Moment hierarchy for the transverse-field Ising ferromagnet on the hyperhoneycomb lattice, J = (−1, −0.5), h = 1.2

Spins 1/2 with Pauli matrices X, Y, Z sit on the infinite hyperhoneycomb lattice (the three-coordinated net (10,3)-b). Its 3D cell has four sites (A1 to A4), and A2(0,1,0) is A2 shifted by (0,1,0) cells. Each cell's six bonds form two symmetry classes:
class 1, J₁ = −1: A1–A4, A2–A3 (making dimers)
class 2, J₂ = −0.5: A1–A2, A1–A2(0,1,0), A3–A4(0,0,−1), A3–A4(1,0,−1) (making chains)
H = Σ J ZᵢZⱼ − h Σ Xᵢ counts each bond once, with h = 1.2. Bound the ground-state energy per site, e.

Bounds and proved ranges are rounded outwards (lower ends down, upper ends up). Gaps and percentages come from the printed numbers.

Let z₁, z₂ be the means of ⟨ZZ⟩ over each class and x that of ⟨X⟩ over the sites. Then e = −0.5 z₁ − 0.5 z₂ − 1.2 x. A site's X term anticommutes with its half of its bonds, of norm 1. Their squares add, so e ≥ −√(1.2² + 1²) ≥ −1.5621.

Any state bounds e from above. These repeat a unit along the given cell vectors, perhaps with commuting or disjoint gates on top, so that interval arithmetic can evaluate them on the infinite lattice.
optimized unit | repeated by | e ≤
four unentangled spins | (1,0,0) (0,1,0) (0,0,1) | −1.36 + 10⁻⁶
four spins with 6 commuting gates exp(−iθSᶻSᶻ), one a bond, in local axes | (1,0,0) (0,1,0) (0,0,1) | −1.3811
one 16-site cluster | (2,1,−1) (1,−1,0) (0,1,1) | −1.3785
one 16-site cluster joined by four 4-site gates | (2,0,0) (1,0,−1) (0,2,0) | −1.3834

The matrix ⟨P†Q⟩ over any list of operators is positive semidefinite in every state. A ground state averaged over symmetries keeps its energy, so entries can be equated under translations and 16 point operations, and many vanish or coincide by spin symmetries and time reversal. Optimizing over the remaining entries, or moments, is a semidefinite program, whose dual certificate is verified in interval arithmetic. The list is centred on A1, with 1 included, and reach is the sum of an operator's sites' distances from the centre, in bonds. For example, with A1, A4, A2, A2(0,1,0) as sites 0 to 3, the matrix's real part includes
P \ Q | Z₀ | Z₁ | Z₂ | Z₃ | iY₀
Z₀ | 1 | z₁ | z₂ | z₂ | x
Z₁ | z₁ | 1 | ⟨Z₁Z₂⟩ | ⟨Z₁Z₂⟩ | 0
Z₂ | z₂ | ⟨Z₁Z₂⟩ | 1 | ⟨Z₂Z₃⟩ | 0
Z₃ | z₂ | ⟨Z₁Z₂⟩ | ⟨Z₂Z₃⟩ | 1 | 0
iY₀ | x | 0 | 0 | 0 | 1

rung | operators added (how many) | moments | e ≥ | relative gap to −1.3834 | uncertified z₁, z₂, x | seconds
1 | X, Y, Z to reach 1 (12); H's own bond strings to reach 1 (3) | 16 | −1.4596 | 5.5% | 0.62, 0.58, 0.72 | <0.1
2 | X, Y, Z to reach 3 (66); H's own bond strings to reach 3 (9) | 139 | −1.4139 | 2.2% | 0.62, 0.55, 0.69 | <0.1
3 | other Pauli strings on bonds to reach 3 (72) | 460 | −1.3948 | 0.82% | 0.59, 0.51, 0.70 | 0.1
4 | products of spins two steps apart to reach 2 (81) | 941 | −1.3930 | 0.69% | 0.58, 0.51, 0.71 | 0.5
5 | three-spin products to reach 2 (81) | 1197 | −1.3921 | 0.63% | 0.58, 0.51, 0.71 | 1
6 | X, Y, Z to reach 5 (252); H's own bond strings to reach 5 (21); other Pauli strings on bonds to reach 5 (168); three-spin products to reach 3 (243) | 6636 | −1.3870 | 0.26% | 0.59, 0.52, 0.70 | 50
Three-spin products live on connected triples.

Starting from rung 5's −1.3921, each group of operators is either dropped or extended by one shell, and the extensions' gains were used to choose rung 6:
operators | e ≥ if dropped | next reach (how many) | moments | e ≥ if extended
X, Y, Z | −1.3991 | 4 (138) | 2109 | −1.3892
H's own bond strings | −1.3921 | 5 (21) | 1410 | −1.3921
other Pauli strings on bonds | −1.3938 | 5 (168) | 2500 | −1.3909
products of spins two steps apart | −1.3928 | 4 (216) | 2924 | −1.3910
three-spin products | −1.3930 | 3 (243) | 1744 | −1.3913
Dropping X, Y, Z costs most, 0.007 or 80% of that rung's gap. Of the extensions that were run, that of X, Y, Z gains most, 0.0029 or 33% of that rung's gap. Adding other Pauli strings on bonds gained 0.0191 at first, but only 0.0017 of that is lost by dropping them now.

Rung 6 raises the −1.5621 found by hand to −1.3870, with a separate certificate that isn't printed. So −1.3870 ≤ e ≤ −1.3834, which is 0.0234 to 0.0270 below the unentangled state's −1.36. Quantum Monte Carlo on 1024 sites at temperature 1/10 gives an uncertified −1.3839 ± 0.0004. Minimizing and maximizing a mean under rung 5 and e ≤ −1.3834 bounds it too.
symmetry-averaged mean | rung 6, uncertified | best trial state | proved range
z₁ | 0.587 | 0.597 | 0.445 to 0.699
z₂ | 0.517 | 0.533 | 0.340 to 0.653
x | 0.696 | 0.682 | 0.594 to 0.817
ZZ on A1–A3 (2 steps) | 0.478 | not run | 0.277 to 0.634
ZZ on A1–A1(0,1,0) (2 steps) | 0.463 | not run | 0.234 to 0.631
ZZ on A1–A4(1,0,0) (3 steps) | 0.456 | not run | 0.224 to 0.630
ZZ on A1–A4(0,0,−1) (3 steps) | 0.456 | not run | not run
ZZ on A1–A1(1,0,0) (4 steps) | 0.453 | not run | not run

At other values of h, rung 5 and a state with commuting gates, its repeating unit and angles chosen afresh for each row, give these bounds, beside the rung's uncertified means:
h | e ≥ | e ≤ | relative gap | z₁ | z₂ | x | ZZ on A1–A3
0.45 | −1.0512 | −1.0510 | 0.019% | 0.95 | 0.95 | 0.23 | 0.95
0.7 | −1.1260 | −1.1249 | 0.098% | 0.87 | 0.86 | 0.37 | 0.86
0.95 | −1.2380 | −1.2339 | 0.33% | 0.75 | 0.72 | 0.53 | 0.71
1.45 | −1.5896 | −1.5719 | 1.1% | 0.40 | 0.28 | 0.86 | 0.21
1.7 | −1.8142 | −1.8039 | 0.57% | 0.31 | 0.18 | 0.92 | 0.10
2.2 | −2.2865 | −2.2821 | 0.19% | 0.23 | 0.12 | 0.96 | 0.05